An electron in an island with two mirror planes and 11 facets

In nm, the crystal is cut out by z ≥ 0, y ≤ 6, y + z ≤ 8, x + y + z ≤ 11 and y + 2z ≤ 11, with their images under sign changes of x and y. Bound the lowest eigenvalue λ of the continuum −∇² with hard walls, and the confinement energy 38.1λ/m meV for an effective mass of m = 0.067 electron masses.

Bounds are rounded outwards (lower ones down, upper ones up). Gaps, percentages and energies in meV come from the printed bounds.

facet | copies | corners | area | distance from (0, 0, 3) | copies×area/distance
z = 0 | 1 | (−5, −6, 0), (5, −6, 0), (11, 0, 0), (5, 6, 0), (−5, 6, 0), (−11, 0, 0) | 192 | 3 | 64
y = 6 | 2 | (−5, 6, 0), (−3, 6, 2), (3, 6, 2), (5, 6, 0) | 16 | 6 | 16/3
y + z = 8 | 2 | (−3, 6, 2), (−3, 5, 3), (3, 5, 3), (3, 6, 2) | 6√2 | 5√2/2 | 24/5
x + y + z = 11 | 4 | (11, 0, 0), (5, 6, 0), (3, 6, 2), (3, 5, 3), (11/2, 0, 11/2) | 95√3/4 | 8√3/3 | 285/8
y + 2z = 11 | 2 | (−11/2, 0, 11/2), (11/2, 0, 11/2), (3, 5, 3), (−3, 5, 3) | 85√5/4 | √5 | 85/2

The volume is 192 + 64 + 20 + 760/3 + 425/6 = 3601/6, and a ball of that volume has a lower level (Faber–Krahn), so λ ≥ 0.3604. A trial state that is constant on scaled copies of the surface gives λ ≤ π²Σ(area/distance)/(3×volume) ≈ π²×152.26/(3×600.17), at most 0.8347.

The section at height z has the area S = 192 − 24z for 0 ≤ z ≤ 2, 224 − 44z + 2z² for 2 ≤ z ≤ 3 and 242 − 44z for 3 ≤ z ≤ 11/2. By Faber–Krahn in the plane it costs at least V = (2.4048255…)²π/S, so the lowest level of −f″ + Vf is a lower bound. With each slab's least V, integrate −f″ + Vf = 0.496f downwards from f(11/2) = 0:

down to z | largest S | V ≥ | −f′/f
5.25 | 11.00 | 1.65 | 4.10
5 | 22.00 | 0.825 | 2.07
4.75 | 33.00 | 0.550 | 1.37
4.5 | 44.00 | 0.412 | 1.01
4.25 | 55.00 | 0.330 | 0.770
4 | 66.00 | 0.275 | 0.599
3.75 | 77.00 | 0.235 | 0.464
3.5 | 88.00 | 0.206 | 0.350
3.25 | 99.00 | 0.183 | 0.249
3 | 110.0 | 0.165 | 0.156
2.75 | 118.1 | 0.153 | 0.067
2.5 | 126.5 | 0.143 | −0.022
2.25 | 135.1 | 0.134 | −0.113
2 | 144.0 | 0.126 | −0.213
1.75 | 150.0 | 0.121 | −0.324
1.5 | 156.0 | 0.116 | −0.458
1.25 | 162.0 | 0.112 | −0.627
1 | 168.0 | 0.108 | −0.860
0.75 | 174.0 | 0.104 | −1.22
0.5 | 180.0 | 0.100 | −1.92
0.25 | 186.0 | 0.0976 | −3.90
0 | 192.0 | 0.0946 | −245

With no node, λ ≥ 0.496. Among states even under x → −x and y → −y, Liu's Crouzeix–Raviart bound (11565 faces) puts the first two levels above 0.552 and 0.888. Given the second, Lehmann–Goerisch turns each Ritz upper bound into a lower one, here with polynomials on 95 tetrahedra:

degree | functions | lower | upper | gap/upper | time
2 | 121 | 0.586 | 0.642 | 8.7% | 30 ms
3 | 413 | 0.6231 | 0.6248 | 0.27% | 60 ms
4 | 986 | 0.62415 | 0.62439 | 0.038% | 0.1 s
6 | 3355 | 0.624307 | 0.624334 | 0.0043% | 0.6 s

With 0.624307 ≤ λ ≤ 0.624334, the energy is 355.016 to 355.032 meV, of which Faber–Krahn proves 58% and the slices 79%. The lowest level that is odd under x → −x lies in [0.81144, 0.81209], by the same method, so it is 106.39 to 106.79 meV higher. The lowest level that is odd under y → −y lies in [1.0221, 1.0236], by the same method, so it is 226.19 to 227.07 meV higher.